A quantum dot of 23 unit cubes in four layers

Layer 1:
· · · · ·
· · · · ·
· · · · ·
A · · · ·

Layer 2:
· · · · ·
· B · · ·
· C D E ·
F G H I J

Layer 3:
· K · · ·
· L · · ·
M N O P ·
Q R S T U

Layer 4:
· V · · ·
· W · · ·
· · · · ·
· · · · ·

Layers are stacked along z, with x to the right and y up the page. Bound the lowest eigenvalue λ of the continuum −∇² in the union of A to W, with ψ = 0 on its surface. How is the kinetic energy shared between the directions?

Bounds, including the ranges in percent, are rounded outwards (lower ones down, upper ones up). Gaps and those ranges come from the printed bounds.

Enlarging the dot lowers λ, so the enclosing 5×4×4 box gives λ ≥ π²(1/25 + 1/16 + 1/16) ≥ 1.628. The ball of the same volume 23, with a radius just under 1.7642, lies lower too (Faber–Krahn), so λ ≥ π²/1.7642² ≥ 3.171. Along a wall-to-wall chord of length ℓ, the kinetic energy is at least π²/ℓ² per unit probability. Summed over the axis-parallel chords through a point, 1/ℓ² is 1/25 + 1/16 + 1/4 = 141/400 in R; 1/16 + 1/16 + 1/4 = 3/8 in N; 1/25 + 1/9 + 1/4 = 361/900 in G and Q; 1/9 + 1/9 + 1/4 = 17/36 in C; 1/25 + 1/4 + 1/4 = 27/50 in H, I, S and T; 1/16 + 1/4 + 1/4 = 9/16 in O and P; and no less in A, B, D, E, F, J, K, L, M, U, V and W. So λ ≥ 141π²/400 ≥ 3.479.

A plane section, which costs at least its own lowest level (certified separately), can replace two of the chords. Each cube then pays for its section and for the chord normal to it.

normal | sections and their lower bounds | a cheapest cube | λ ≥
x | BCGKLNRVW 3.16; DHOS, EIPT 4.93; AFMQ 9.35; JU 12.33 | G: 3.16 + π²/25 | 3.55
y | AFGHIJQRSTU 2.84; CDEMNOP 3.49; BLW 10.96; KV 12.33 | R: 2.84 + π²/16 | 3.45
z | KLMNOPQRSTU 2.86; BCDEFGHIJ 3.35; VW 12.33; A 19.73 | L: 2.86 + π²/9 | 3.95

The inscribed 3×2×2 box CDEGHINOPRST gives λ ≤ 11π²/18 ≤ 6.032. A better trial state mixes the normalized ground states of four boxes, each extended by zero: u₁ on CDEGHINOPRST (3×2×2, level 6.032), u₂ on FGHIJQRSTU (5×1×2, level 12.74), u₃ on MNOPQRST (4×2×1, level 12.96) and u₄ on BCGLNR (1×3×2, level 13.44). Where they overlap, (∫uᵢuⱼ, ∫∇uᵢ·∇uⱼ) is (0.543, 2.90) for u₁u₂; (0.534, 2.97) for u₁u₃; (0.290, 1.36) for u₁u₄; (0.334, 1.79) for u₂u₃; (0.163, 0.647) for u₂u₄; (0.281, 1.18) for u₃u₄. These are rounded to the safe side, and ψ = 50u₁ + 3u₂ + 2u₃ + 3u₄ has ∫ψ² ≥ 2889.014 and ∫|∇ψ|² ≤ 17286.746, so λ ≤ 5.984.

Hersch's method gives each shared face its own number p, and adds p∫ψ² over that face to the energy on one side and −p∫ψ² on the other, which changes nothing in total. Each cube then separates into intervals with these Robin coefficients at their ends (∞ at walls), and λ is at least the lowest cube's level. The table gives each interval's two coefficients and its ground state, with rounded constants and coordinates measured within the cube, and adds up the exact levels, each rounded down.

cube | x ends: ground state | y | z | level ≥
A | (∞, ∞): sin(πx) | (∞, ∞): sin(πy) | (∞, −3.76): sinh(3.76z) | 9.86 + 9.86 − 14.11 = 5.61
B | (∞, ∞): sin(πx) | (−2.55, ∞): sinh(2.52(1−y)) | (∞, −0.18): sin(1.45z) | 9.86 − 6.34 + 2.09 = 5.61
C | (∞, 0.04): sin(1.60x) | (−0.11, 2.55): sin(1.07(1−y) + 0.40) | (∞, −0.27): sin(1.38z) | 2.54 + 1.14 + 1.89 = 5.57
D | (−0.04, 0.58): cos(0.660x + 0.061) | (0.1, ∞): sin(1.63(1−y)) | (∞, 0.01): sin(1.58z) | 0.43 + 2.66 + 2.48 = 5.57
E | (−0.58, ∞): sin(1.08(1−x)) | (−0.24, ∞): sin(1.40(1−y)) | (∞, 0): sin(πz/2) | 1.15 + 1.96 + 2.46 = 5.57
F | (∞, −2.07): sinh(1.99x) | (∞, ∞): sin(πy) | (3.76, −0.9): sinh(0.520z + 0.14) | −3.98 + 9.86 − 0.28 = 5.60
G | (2.07, −0.33): sin(0.811x + 0.37) | (∞, 0.11): sin(1.64y) | (∞, −0.1): sin(1.50z) | 0.65 + 2.68 + 2.26 = 5.59
H | (0.33, 0.63): cos(0.933x − 0.34) | (∞, −0.1): sin(1.50y) | (∞, 0): sin(πz/2) | 0.87 + 2.26 + 2.46 = 5.59
I | (−0.63, 2.62): sin(0.450(1−x) + 0.17) | (∞, 0.24): sin(1.71y) | (∞, 0): sin(πz/2) | 0.20 + 2.92 + 2.46 = 5.58
J | (−2.62, ∞): sinh(2.59(1−x)) | (∞, ∞): sin(πy) | (∞, 0): sin(πz/2) | −6.72 + 9.86 + 2.46 = 5.60
K | (∞, ∞): sin(πx) | (−2.7, ∞): sinh(2.67(1−y)) | (∞, 0.24): sin(1.71z) | 9.86 − 7.16 + 2.92 = 5.62
L | (∞, ∞): sin(πx) | (−2.45, 2.7): sinh(2.45(1−y) + 1.5) | (0.18, 3.16): sin(1.31(1−z) + 0.39) | 9.86 − 6.00 + 1.72 = 5.58
M | (∞, −2.45): sinh(2.41x) | (−0.42, ∞): sin(1.25(1−y)) | (∞, ∞): sin(πz) | −5.82 + 1.55 + 9.86 = 5.59
N | (2.45, −0.01): sin(1.13x + 0.43) | (0.03, 2.45): sin(1.16(1−y) + 0.44) | (0.27, ∞): sin(1.73(1−z)) | 1.27 + 1.33 + 2.97 = 5.57
O | (0.01, 0.58): cos(0.704x − 0.014) | (0.09, ∞): sin(1.63(1−y)) | (−0.01, ∞): sin(1.56(1−z)) | 0.49 + 2.64 + 2.44 = 5.57
P | (−0.58, ∞): sin(1.08(1−x)) | (−0.24, ∞): sin(1.40(1−y)) | (0, ∞): cos(πz/2) | 1.15 + 1.96 + 2.46 = 5.57
Q | (∞, −1.49): sinh(1.27x) | (∞, 0.42): sin(1.80y) | (0.9, ∞): sin(1.99(1−z)) | −1.63 + 3.24 + 3.97 = 5.58
R | (1.49, −0.3): sin(0.726x + 0.45) | (∞, −0.03): sin(1.55y) | (0.1, ∞): sin(1.63(1−z)) | 0.52 + 2.40 + 2.66 = 5.58
S | (0.3, 0.63): cos(0.918x − 0.32) | (∞, −0.09): sin(1.51y) | (0, ∞): cos(πz/2) | 0.84 + 2.28 + 2.46 = 5.58
T | (−0.63, 2.62): sin(0.450(1−x) + 0.17) | (∞, 0.24): sin(1.71y) | (0, ∞): cos(πz/2) | 0.20 + 2.92 + 2.46 = 5.58
U | (−2.62, ∞): sinh(2.59(1−x)) | (∞, ∞): sin(πy) | (0, ∞): cos(πz/2) | −6.72 + 9.86 + 2.46 = 5.60
V | (∞, ∞): sin(πx) | (−2.53, ∞): sinh(2.50(1−y)) | (−0.24, ∞): sin(1.40(1−z)) | 9.86 − 6.23 + 1.96 = 5.59
W | (∞, ∞): sin(πx) | (∞, 2.53): sin(2.39y) | (−3.16, ∞): sinh(3.15(1−z)) | 9.86 + 5.69 − 9.92 = 5.63

Hence λ ≥ 5.57, set by C, D, E, N, O and P, which beats the planes' 3.95. Subdividing tightens this. Each row below uses the optimal p on its grid for the lower bound, and Rayleigh–Ritz with piecewise triquadratic functions for the upper one. Graded parts grow as 1:3:5 from both ends.

parts per side | numbers p | functions | lower | upper | gap/upper | time
1 | 36 | 77 | 5.59 | 5.83 | 4.1% | 10 ms
2 equal | 420 | 995 | 5.64 | 5.77 | 2.3% | 50 ms
4 equal | 3888 | 9767 | 5.698 | 5.753 | 0.96% | 0.9 s
4 graded | 3888 | 9767 | 5.712 | 5.750 | 0.66% | 1.1 s
6 graded | 13716 | 35147 | 5.728 | 5.747 | 0.33% | 13 s

Let T be the ground state's kinetic energy along one axis. Multiplying that term by t is the same as dividing lengths along the axis by √t, and the new level is at most 5.747 + (t − 1)T.

axis | t | lower | upper | hence
x | 0.64 | 5.369 | 5.405 | T ≤ 1.05
x | 1.44 | 6.080 | 6.125 | T ≥ 0.756
y | 0.64 | 4.856 | 4.887 | T ≤ 2.48
y | 1.44 | 6.713 | 6.764 | T ≥ 2.19
z | 0.64 | 4.805 | 4.844 | T ≤ 2.62
z | 1.44 | 6.810 | 6.847 | T ≥ 2.41

With 5.728 ≤ λ ≤ 5.747, T is 13% to 19% of λ along x (the best trial state has 15.5%), 38% to 44% of λ along y (the best trial state has 40.9%) and 41% to 46% of λ along z (the best trial state has 43.6%).